Bounds on the magnetization curve of the spin-1/2 Heisenberg antiferromagnet on a 1/4-depleted body-centred cubic lattice, J = (1, 1)

Spins 1/2 sit on an infinite body-centred cubic lattice with 1/4 of its sites removed. Its 3D cell has six sites (A1, A2, B1, B2, C1, C2), and B1(−1,0,0) is B1 shifted by (−1,0,0) cells. Each cell's 16 bonds form two symmetry classes:
class 1, J₁ = 1: A1–B1, A1–B1(−1,0,0), A1–B2, A1–B2(0,−1,0), A2–B1, A2–B1(−1,0,0), A2–B2, A2–B2(0,−1,0) (making sheets)
class 2, J₂ = 1: A1–C1(0,0,1), A1–C1(1,0,1), A1–C2, A1–C2(0,1,0), A2–C1, A2–C1(0,−1,0), A2–C2(0,0,−1), A2–C2(−1,0,−1) (making sheets)
H = Σ J Sᵢ·Sⱼ − h Σ Sᶻᵢ counts each bond once, with ħ = 1. Bound the ground-state energy per site e at every h ≥ 0, and the field h* at which all spins become polarized.

Decimal bounds and ranges are rounded outwards (lower ends down, upper ends up). Gaps and the trial energy's size come from the rounded bounds.

Let c₁, c₂ be the mean of ⟨S·S⟩ over each class, and m that of ⟨Sᶻ⟩, which by site letter is m = (1/3)m(A) + (1/3)m(B) + (1/3)m(C). Then e = (4/3)c₁ + (4/3)c₂ − hm. A piece with total spin T has Tᶻ ≤ T, so any rising line under its levels, plotted against T, is an operator inequality in Tᶻ. Averaged over the piece's symmetry copies, it holds for these means in any state. S₁, S₂, … are a piece's spins as listed, and a sum of spins shares its letter with its quantum number.

The bond A1–B1 has levels −3/4, 1/4 at T = 0, 1, so c₁ ≥ max[−3/4, m(A) + m(B) − 3/4].
The bond A1–C1(0,0,1) likewise gives c₂ ≥ max[−3/4, m(A) + m(C) − 3/4].
(a) On the eight-arm star {A1, B1, B2, C2, B1(−1,0,0), B2(0,−1,0), C1(0,0,1), C2(0,1,0), C1(1,0,1)}, K = S₂+…+S₉ and T = S₁+K give S₁·K = (1/2)T(T+1) − (1/2)K(K+1) − 3/8. Its lowest level for each T is −1, −3/2, −2, −5/2, 2 at T = 1/2, 3/2, 5/2, 7/2, 9/2, and Tᶻ averages to m(A) + 4m(B) + 4m(C). So
  4c₁ + 4c₂ ≥ max[−5/2, (9/2)m(A) + 18m(B) + 18m(C) − 73/4].
(b) On the complete bipartite graph of 2 + 4 sites {A1, A2, B1, B2, B1(−1,0,0), B2(0,−1,0)}, K = S₁+S₂, L = S₃+S₄+S₅+S₆ and T = K+L give K·L = (1/2)T(T+1) − (1/2)L(L+1) − (1/2)K(K+1). Its lowest level for each T is −2, −3, −1, 2 at T = 0, 1, 2, 3, and Tᶻ averages to 2m(A) + 4m(B). So
  8c₁ ≥ max[−3, 4m(A) + 8m(B) − 5, 6m(A) + 12m(B) − 7].
(c) On the three-arm star {A1, B1, C2, C1(0,0,1)}, K = S₂+S₃+S₄ and T = S₁+K give S₁·K = (1/2)T(T+1) − (1/2)K(K+1) − 3/8. Its lowest level for each T is −3/4, −5/4, 3/4 at T = 0, 1, 2, and Tᶻ averages to m(A) + m(B) + 2m(C). So
  c₁ + 2c₂ ≥ max[−5/4, 2m(A) + 2m(B) + 4m(C) − 13/4].

Minimizing e under these, with c₁ ≤ 1/4, c₂ ≤ 1/4, |m(A)| ≤ 1/2, |m(B)| ≤ 1/2 and |m(C)| ≤ 1/2, gives a broken line:
h | optimal c₁, c₂ | optimal m(A), m(B), m(C) | e ≥
0 to 28/5 | −1/7, −27/56 | −1/28, 1/2, 17/56 | −5/6 − (43/168)h
28/5 to 6 | −1/8, −7/16 | 0, 1/2, 5/16 | −3/4 − (13/48)h
6 to 44/7 | −1/8, −1/16 | 1/4, 3/8, 7/16 | −1/4 − (17/48)h
above 44/7 | 1/4, 1/4 | 1/2, 1/2, 1/2 | 2/3 − (1/2)h
As e is concave in h, and its slope is at least −1/2, only the corners need proof, each by a positive combination of the inequalities:
  h = 0: e = (4/3)(c₁ + c₂) ≥ −5/6
  h = 28/5: e = (4/15)(−m(B)) + (4/5)(c₂ − m(A) − m(C)) + (8/15)(2c₁ − m(A) − 2m(B)) + (4/15)(c₁ + 2c₂ − 2m(A) − 2m(B) − 4m(C)) ≥ −2/15 − 3/5 − 2/3 − 13/15 = −34/15
  h = 6: e = (2/3)(c₂ − m(A) − m(C)) + (1/6)(2c₁ − m(A) − 2m(B)) + (1/6)(4c₁ − 3m(A) − 6m(B)) + (1/3)(c₁ + 2c₂ − 2m(A) − 2m(B) − 4m(C)) ≥ −1/2 − 5/24 − 7/12 − 13/12 = −19/8
  h = 44/7: e = (4/21)(c₁ − m(A) − m(B)) + (4/7)(c₂ − m(A) − m(C)) + (4/21)(4c₁ − 3m(A) − 6m(B)) + (8/21)(c₁ + 2c₂ − 2m(A) − 2m(B) − 4m(C)) ≥ −1/7 − 3/7 − 2/3 − 26/21 = −52/21

Trial states give upper bounds. In the cone state the spins have azimuth 0° at A1, 0° at A2, 180° at B1, 180° at B2, 180° at C1, 180° at C2 in every cell, and one polar angle θ. So e ≤ −(2/3) sin²θ + (2/3) cos²θ − (1/2)h cos θ, which is least at cos θ = (3/16)h, up to 1.
State 1 has A1 and A2 down and the rest up: c₁ = −1/4, c₂ = −1/4 and m = 1/6, so e ≤ −2/3 − (1/6)h.
State 2 has all spins up: c₁ = 1/4, c₂ = 1/4 and m = 1/2, so e ≤ 2/3 − (1/2)h.

The pieces are added one at a time below. Gaps are relative to 0.666, the size of the trial energy at h = 0. The last column is what the inequalities allow once e is at most the trial energy, before that is rounded.
h | e ≥ from bonds | with (a) | with (b) | with (c) | e ≤ | gap | m over its saturated value
0 | −2.000 | −0.834 | −0.834 | −0.834 | −0.666 (state 1) | 25% | ≤ 0.57
1 | −2.167 | −1.125 | −1.100 | −1.090 | −0.833 (state 1) | 39% | ≤ 0.62
2 | −2.334 | −1.417 | −1.367 | −1.346 | −1.000 (state 1) | 52% | 0.16 to 0.69
3 | −2.500 | −1.709 | −1.634 | −1.602 | −1.166 (state 1) | 65% | 0.22 to 0.80
4 | −2.667 | −2.000 | −1.900 | −1.858 | −1.416 (cone) | 66% | 0.29 to 0.93
5 | −2.834 | −2.292 | −2.167 | −2.114 | −1.838 (cone) | 41% | 0.40 to 1.00
6 | −3.000 | −2.584 | −2.451 | −2.375 | −2.333 (state 2) | 6.3% | 0.50 to 1.00

Above h = 44/7 the lower bound equals the polarized state's energy, so h* ≤ 44/7. The cone is lower than that state up to h = 16/3. Small tilts εu, with u = 2, 2, −1, −1, −1, −1 on A1, A2, B1, B2, C1, C2, do better. As Σ(uᵢ − uⱼ)² is 72 and 72 by class, they change a cell's energy by ε²/2 times hΣSᵢuᵢ² − ΣJSᵢSⱼ(uᵢ − uⱼ)² = 6h − 36, which is negative for h < 6. So 6.000 ≤ h* ≤ 6.286.